Lower bounds from smaller clusters, for charges (+2, −1, −2, +2) of masses (2, 1.5, 1.5, 1)

Four point charges move in continuous three-dimensional space, with H = Σ pᵢ²/2mᵢ + Σᵢ<ⱼ qᵢqⱼ/rᵢⱼ and ħ = 1. Particles 1 to 4 have charges +2, −1, −2, +2 and masses 2, 1.5, 1.5, 1. E is the bottom of the spectrum, at zero total momentum. Labels such as 12 name groups of particles. Bound E by splitting H.

Bounds are rounded outwards (lower ones down, upper ones up), with each ν in the sums over pairs rounded down. Gaps, and percentages of them, come from the printed numbers.

If H is split into pieces, E is at least the sum of their ground energies. An attraction −g/r with kinetic energy νk²/2, where the momentum k is conjugate to the separation, has the ground energy −g²/(2ν). An isolated pair has ν = 1/mᵢ + 1/mⱼ:
attracting pairs | g | ν | energy alone
12 | 2 | 7/6 | −12/7
13 | 4 | 7/6 | −48/7
24 | 2 | 5/3 | −1.2
34 | 4 | 5/3 | −4.8

Drop the repulsions (14, 23) and divide each particle's kinetic energy equally among its attractions. Rounded down, the pairs get ν₁₂ = ν₁₃ = 7/12; ν₂₄ = ν₃₄ = 5/6, so E ≥ −½[4/(7/12) + 16/(7/12) + 4/(5/6) + 16/(5/6)] ≥ −29.143. Better, particle 1 gives 0.18 to 12 and 0.82 to 13; 2 gives 0.58 to 12 and 0.42 to 24; 3 gives 0.8 to 13 and 0.2 to 34; 4 gives 0.19 to 24 and 0.81 to 34. Then ν₁₂ = 0.4766; ν₁₃ = ν₃₄ = 0.9433; ν₂₄ = 0.47, and E ≥ −½[4/0.4766 + 2 × 16/0.9433 + 4/0.47] ≥ −25.414.

At zero total momentum p₁ can be eliminated, and any combination Σcₙpₙ with cⱼ − cᵢ = 1 (and c₁ = 0) is conjugate to the separation of i and j. A semidefinite program picks
k₁₂ = p₂ + 0.21p₃ + 0.36p₄, ν₁₂ = 0.731
k₁₃ = 0.41p₂ + p₃ + 0.62p₄, ν₁₃ = 1.05
k₂₄ = −0.51p₂ + 0.08p₃ + 0.49p₄, ν₂₄ = 0.822
k₃₄ = 0.17p₂ − 0.23p₃ + 0.77p₄, ν₃₄ = 1.353
To three decimals, Σνk² is 1.16p₂² + 1.159p₃² + 1.498p₄² + 0.995p₂·p₃ + 1.004p₂·p₄ + 0.998p₃·p₄, and twice the kinetic energy is 1.167p₂² + 1.167p₃² + 1.5p₄² + p₂·p₃ + p₂·p₄ + p₃·p₄. Unrounded, the latter minus the former is positive semidefinite. So E ≥ −½[4/0.731 + 16/1.05 + 4/0.822 + 16/1.353] ≥ −18.701.

A triple can also keep part of a repulsion. Each takes a positive part of the kinetic form, which fixes its three ν (rounded here, with their shares of the isolated values; the rest of each is spent in triples that lack that pair). Its energy is at least inf (hφ)/φ for its Hamiltonian h and any φ > 0 (Barta). Here log φ is a polynomial of 255 terms in compactified distances, and Bernstein expansions verify the infimum. With optimized shares:
123: potential −1.56/r₁₂ − 1.2/r₁₃ + 1.54/r₂₃, with ν₁₂ = 0.6160 (53%), ν₁₃ = 0.3649 (31%), ν₂₃ = 0.1218 (9.1%). Its pair 12 alone would have −1.975, and the triple is above −2.0548.
124: potential −0.44/r₁₂ − 1/r₂₄ + 0.48/r₁₄, with ν₁₂ = 0.3479 (30%), ν₂₄ = 0.7150 (43%), ν₁₄ = 0.0820 (5.5%). Its pair 24 alone would have −0.6993, and the triple is above −0.7184.
134: potential −2.8/r₁₃ − 3.6/r₃₄ + 3.52/r₁₄, with ν₁₃ = 0.7981 (68%), ν₃₄ = 1.2929 (78%), ν₁₄ = 0.6147 (41%). Its pair 34 alone would have −5.012, and the triple is above −5.0597.
234: potential −1/r₂₄ − 0.4/r₃₄ + 0.46/r₂₃, with ν₂₄ = 0.7023 (42%), ν₃₄ = 0.2917 (18%), ν₂₃ = 0.1099 (8.2%). Its pair 24 alone would have −0.7119, and the triple is above −0.7173.
So E ≥ −2.0548 − 0.7184 − 5.0597 − 0.7173 ≥ −8.551.

From above, 200 correlated Gaussians give E ≤ −8.060, in ball arithmetic. Relative to that energy:
pieces | E ≥ | gap | seconds
pairs, equal shares | −29.143 | 262% | –
pairs, tuned shares | −25.414 | 215% | –
pairs, mixed momenta | −18.701 | 132% | 0.02
triples | −8.551 | 6.1% | 84
Thus −8.551 ≤ E ≤ −8.060, from the row for triples. Triples close 95% of the gap that pairs leave.

The rest is uncertified. The triples' own trial energies add up to −8.476, so up to about 15% of their gap comes from bounding them, and the rest from the splitting. With the repulsions dropped, the best triples would give about −18.2. In the Gaussian state the repulsion is 1.45 (14) and 0.732 (23), or 21% of the pairs' gap of 10.641. Each triple's mean in that state exceeds its bound. The last column is the loss, relative to |E|, of the best splitting without that triple and its copies.
triple | mean | excess, over all copies | loss without it
123 | −1.9323 | 0.1225 | 15%
124 | −0.6583 | 0.0601 | 4.0%
134 | −4.8107 | 0.2490 | 57%
234 | −0.6588 | 0.0585 | 3.9%

The relaxations' optimal ⟨1/r⟩, beside the Gaussian state's:
pairs | coupling | pairs' optimum | triples' optimum | Gaussians
12 | −2 | 2.74 | 1.2 | 0.383
13 | −4 | 3.81 | 2.9 | 3.38
14 | +4 | dropped | 0.82 | 0.362
23 | +2 | dropped | 0.85 | 0.366
24 | −2 | 2.43 | 1.3 | 1.20
34 | −4 | 2.96 | 1.3 | 0.410